Two spin-½ fermions on a ring with a lattice of two wells

Two spin-½ fermions (ħ = m = 1) move in the continuum on a ring of circumference 4, with −2 ≤ x ≤ 2, in the potential v(x) = −0.2 cos(πx). They have the Gaussian repulsion w(r) = 2 exp(−4r²) along the chord r = (4/π)|sin(πΔx/4)|. E is the lowest singlet without flux. What does a flux Φ of half a quantum do?

Bounds, including those on w and one-particle levels, are rounded outwards (lower ones down, upper ones up). Gaps come from the printed numbers.

The lowest one-particle levels are:
Φ | orbital | free wavenumber | energy to first order in v | certified at least
0 | 1 | 0 | 0 + 0 | −0.005
0 | 2, 3 | ±(1/2)π | 1.234 + 0 ± 0.100 | 1.132, 1.332
0 | 4, 5 | ±π | 4.935 + 0 ± 0 | 4.934, 4.938
½ | 1, 2 | ±(1/4)π | 0.308 + 0 ± 0 | 0.303, 0.303
Dropping w gives E ≥ −2 × 0.005 = −0.010, and w ≥ w(4/π) ≥ 0.003 raises that to −0.007.

A preliminary trial state gives E ≤ 0.35. Bazley's inequality w ≥ P[P(w + c)⁻¹P]⁻¹P − c holds for any projection P and shift c > 0. If P keeps the orbital products with energy under the cutoff 0.35 + c, all others stay at or above 0.35, and a finite matrix gives the bound. For the orbitals (1,1) alone, ⟨w⟩ ≈ 0.466 would become 1/1.068 − 0.7 ≈ 0.236 at c = 0.7. The cutoff 1.05 keeps one singlet and gives 0.227. The final trial state's main configurations in the first eight orbitals have these uncertified weights.
orbitals | energy | in that matrix's lowest state | in the final trial state
(1,1) | −2 × 0.005 = −0.010 | 1.0000 | 0.9640
(2,2) | 2 × 1.132 = 2.264 | left out | 0.0219
(3,3) | 2 × 1.332 = 2.664 | left out | 0.0136
(4,4) | 2 × 4.934 = 9.868 | left out | 0.0002
(5,5) | 2 × 4.938 = 9.876 | left out | 0.0002
all others | – | under 0.0005 | 0.0001

Rayleigh–Ritz gives upper bounds, and gaps are relative to w's effect, 0.356.
c | cutoff | states | lower | upper | gap | time
0.7 | 1.05 | 1 | 0.22 | 0.46 | 67% | 30 ms
3 | 3.35 | 6 | 0.334 | 0.352 | 5.1% | 40 ms
10 | 10.35 | 15 | 0.34531 | 0.34606 | 0.21% | 40 ms
30 | 30.35 | 38 | 0.345715 | 0.345735 | 0.0056% | 40 ms
So 0.345715 ≤ E ≤ 0.345735. The trial state has ⟨w⟩ ≈ 0.262 and largest natural occupations 1.928, 0.044, 0.027, under 0.001.

The same method encloses the other states.
state | bound without w | main orbitals and weight | lower | upper | minus E
lowest triplet at Φ = 0 | 1.127 | (1,2), over 99% | 1.198101 | 1.198116 | [0.852366, 0.852401]
lowest singlet at Φ = ½ | 0.606 | degenerate | 0.911688 | 0.911704 | [0.565953, 0.565989]
lowest triplet at Φ = ½ | 0.606 | degenerate | 0.680463 | 0.680479 | [0.334728, 0.334764]
The flux raises the ground state by between 0.334728 and 0.334764. The ground state is a singlet at Φ = 0 and a triplet at Φ = ½.

Other repulsions give:
w | ground state at Φ = 0 | at Φ = ½ | shift
0.2 exp(−4r²) | singlet [0.03717, 0.03718] | triplet [0.61400, 0.61401] | [0.57682, 0.57684]
0.5 exp(−4r²) | singlet [0.10036, 0.10038] | triplet [0.62569, 0.62570] | [0.52531, 0.52534]
exp(−4r²) | singlet [0.19417, 0.19419] | triplet [0.64460, 0.64462] | [0.45041, 0.45045]
3 exp(−4r²) | singlet [0.46089, 0.46092] | triplet [0.71395, 0.71398] | [0.25303, 0.25309]